Moment hierarchy for the spin-1/2 Heisenberg model on a modulated body-centred cubic lattice, J = (1, 0.5)

Spins 1/2 sit on an infinite body-centred cubic lattice with a periodic pattern of couplings. Its 3D cell has four sites (A1, A2, B, C), and B(−1,0,0) is B shifted by (−1,0,0) cells. Each cell's 16 bonds form two symmetry classes:
class 1, J₁ = 1: A1–B, A1–B(−1,0,0), A1–B(0,1,0), A1–B(−1,1,0), A2–B, A2–B(−1,0,0), A2–B(0,0,1), A2–B(−1,0,1) (making a connected net)
class 2, J₂ = 0.5: A1–C, A1–C(1,0,0), A1–C(0,0,−1), A1–C(1,0,−1), A2–C, A2–C(1,0,0), A2–C(0,−1,0), A2–C(1,−1,0) (making a connected net)
H = Σ J Sᵢ·Sⱼ counts each bond once, with ħ = 1. Bound the ground-state energy per site, e.

Bounds and proved ranges are rounded outwards (lower ends down, upper ends up), and a tiny safety margin can shift even round values. Gaps and percentages come from the printed numbers.

Let c₁, c₂ be the means of ⟨S·S⟩ over each class. Then e = 2c₁ + c₂. Squares give a first bound. Their four-spin terms cancel by S×S = iS, and an unbonded pair is given its extreme S·S.
Let S be A1's spin, and L₁ the sum over B, B(−1,0,0), B(0,1,0), B(−1,1,0) and L₂ the sum over C, C(1,0,0), C(0,0,−1), C(1,0,−1). For U = −5S − 0.5 L₁ − 0.5 L₂ + iS×(L₁ + L₂) and V = 2.5 + S·(L₁ + L₂),
  0 ≤ U†·U + V² = 25 + 18S·L₁ + 18S·L₂ + L₁² + 2L₁·L₂ + L₂².
On average S·L₁ = 4c₁, S·L₂ = 4c₂, L₁² ≤ 6, L₁·L₂ ≤ 4 and L₂² ≤ 6, so 72c₁ + 72c₂ ≥ −45.
Let S be B's spin, and L₁ the sum over A1, A1(1,0,0), A1(0,−1,0), A1(1,−1,0), A2, A2(1,0,0), A2(0,0,−1), A2(1,0,−1). For U = −5S − 0.5 L₁ + iS×L₁ and V = 2.5 + S·L₁,
  0 ≤ U†·U + V² = 25 + 18S·L₁ + L₁².
On average S·L₁ = 8c₁ and L₁² ≤ 20, so 144c₁ ≥ −45.
Multiplying by 1/72 and 0.006944 and adding gives e ≥ −0.93748 + R, with the remainder R = 0.00007 c₁ (rounded away from zero). Since c₁ ≥ −3/4, R ≥ −0.00006. So e ≥ −0.9376.

Any state bounds e from above. These repeat a unit along the given cell vectors, perhaps with commuting or disjoint gates on top, so that interval arithmetic can evaluate them on the infinite lattice.
optimized unit | repeated by | e ≤
four unentangled spins | (1,0,0) (0,1,0) (0,0,1) | −0.75 + 10⁻⁶
four spins with 16 commuting gates exp(−iθSᶻSᶻ), one a bond, in local axes | (1,0,0) (0,1,0) (0,0,1) | −0.8525
one 16-site cluster | (2,0,0) (0,1,1) (0,1,−1) | −0.8078
one 16-site cluster joined by four 4-site gates | (2,0,0) (0,1,1) (0,1,−1) | −0.8352

The matrix ⟨P†Q⟩ over any list of operators is positive semidefinite in every state. A ground state averaged over symmetries keeps its energy, so entries can be equated under translations and 16 point operations, and many vanish or coincide by spin symmetries and time reversal. Optimizing over the remaining entries, or moments, is a semidefinite program, whose dual certificate is verified in interval arithmetic. Lists are centred on A1, B and C, with 1 included, and reach is the sum of an operator's sites' distances from the centre, in bonds. For example, with A1, B, C as sites 0 to 2, the matrix's real part, summed over components, includes
P \ Q | S₀ | S₁ | S₂ | iS₀×S₁ | iS₀×S₂
S₀ | 3/4 | c₁ | c₂ | −c₁ | −c₂
S₁ | c₁ | 3/4 | ⟨S₁·S₂⟩ | c₁ | 0
S₂ | c₂ | ⟨S₁·S₂⟩ | 3/4 | 0 | c₂
iS₀×S₁ | −c₁ | c₁ | 0 | 3/8 − (1/2)c₁ | (1/2)⟨S₁·S₂⟩
iS₀×S₂ | −c₂ | 0 | c₂ | (1/2)⟨S₁·S₂⟩ | 3/8 − (1/2)c₂

rung | operators added (how many at each centre) | moments | e ≥ | relative gap to −0.8525 | uncertified c₁, c₂ | seconds
1 | Sᵢ to reach 1 (9+9+9) | 17 | −2.2501 | 164% | −0.750, −0.750 | <0.1
2 | Sᵢ to reach 2 (35+35+35) | 63 | −2.2501 | 164% | −0.750, −0.750 | <0.1
3 | Sᵢ·Sⱼ on bonds to reach 3 (64+64+64) | 265 | −1.3962 | 64% | −0.465, −0.465 | 0.2
4 | Sᵢ×Sⱼ on bonds to reach 1 (8+8+8) | 265 | −0.9492 | 11% | −0.321, −0.308 | 0.2
5 | rank-2 SᵢSⱼ on bonds to reach 1 (8+8+8) | 265 | −0.9492 | 11% | −0.321, −0.308 | 0.3
6 | products of spins two steps apart to reach 2 (162+162+162) | 1292 | −0.9044 | 6.1% | −0.303, −0.298 | 2
7 | three-spin products to reach 2 (112+112+112) | 1292 | −0.9044 | 6.1% | −0.303, −0.298 | 4
8 | Sᵢ to reach 3 (91+91+91); Sᵢ×Sⱼ on bonds to reach 3 (64+64+64); rank-2 SᵢSⱼ on bonds to reach 3 (64+64+64); three-spin products to reach 3 (336+336+336) | 4386 | −0.8861 | 3.9% | −0.298, −0.290 | 60
Rank 2 is the symmetric traceless part of the tensor product, and pairs two steps apart get all three products. Three-spin products live on connected triples, as Sᵢ(Sⱼ·Sₖ) and Sᵢ·(Sⱼ×Sₖ). The levels of an eight-arm star require 4c₁ + 4c₂ ≥ −2.5, but rungs 1, 2, 3, 4 and 5 have −6.000, −6.000, −3.720, −2.516 and −2.516. Rung 6 has −2.404.

Starting from rung 7's −0.9044, each group of operators is either dropped or extended by one shell, and the extensions' gains were used to choose rung 8:
operators | e ≥ if dropped | next reach (how many) | moments | e ≥ if extended
Sᵢ | −0.9044 | 3 (91+91+91) | 2382 | −0.8898
Sᵢ·Sⱼ on bonds | −0.9044 | 5 (216+216+216) | 2824 | −0.9043
Sᵢ×Sⱼ on bonds | −0.9044 | 3 (64+64+64) | 2340 | −0.8913
rank-2 SᵢSⱼ on bonds | −0.9044 | 3 (64+64+64) | 2340 | −0.9044
products of spins two steps apart | −0.9376 | not run | – | –
three-spin products | −0.9044 | 3 (336+336+336) | 2340 | −0.8920
Dropping products of spins two steps apart costs most, 0.0332 or 64% of that rung's gap. Of the extensions that were run, that of Sᵢ gains most, 0.0146 or 28% of that rung's gap. Adding Sᵢ·Sⱼ on bonds gained 0.8539 at first, but none of that is lost by dropping them now.

Rung 8 raises the −0.9376 worked out above to −0.8861, with a separate certificate that isn't printed. So −0.8861 ≤ e ≤ −0.8525, which is 0.1025 to 0.1361 below the unentangled state's −0.75. Quantum Monte Carlo on 1152 sites at temperature 1/40 gives an uncertified −0.8665 ± 0.0001, 58% of the way from the lower bound to the upper. Minimizing and maximizing a mean under rung 7 and e ≤ −0.8525 bounds it too.
symmetry-averaged mean | rung 8, uncertified | best trial state | proved range
c₁ | −0.298 | −0.288 | −0.310 to −0.272
c₂ | −0.290 | −0.276 | −0.309 to −0.233
S·S on A1–A2 (2 steps) | 0.233 | not run | ≥ 0.143
S·S on A1–A1(1,0,0) (2 steps) | 0.233 | not run | ≥ 0.125
S·S on A1–B(1,0,0) (3 steps) | −0.218 | not run | −0.344 to 0.037
S·S on A1–B(0,0,1) (3 steps) | −0.215 | not run | −0.306 to −0.033
S·S on A1–A1(2,0,0) (4 steps) | 0.234 | not run | not run

At other values of J₂, rung 7 and a state with commuting gates, its repeating unit and angles chosen afresh for each row, give these bounds, beside the rung's uncertified means:
J₂ | e ≥ | e ≤ | relative gap | c₁ | c₂ | S·S on A1–A2
−0.1 | −0.6620 | −0.6370 | 3.9% | −0.31 | 0.22 | 0.24
0.1 | −0.6708 | −0.6388 | 5.0% | −0.31 | −0.28 | 0.24
0.3 | −0.7860 | −0.7435 | 5.7% | −0.30 | −0.29 | 0.24
0.7 | −1.0239 | −0.9635 | 6.3% | −0.30 | −0.30 | 0.24
0.9 | −1.1439 | −1.0759 | 6.3% | −0.30 | −0.30 | 0.24
1.3 | −1.3850 | −1.3030 | 6.3% | −0.30 | −0.30 | 0.24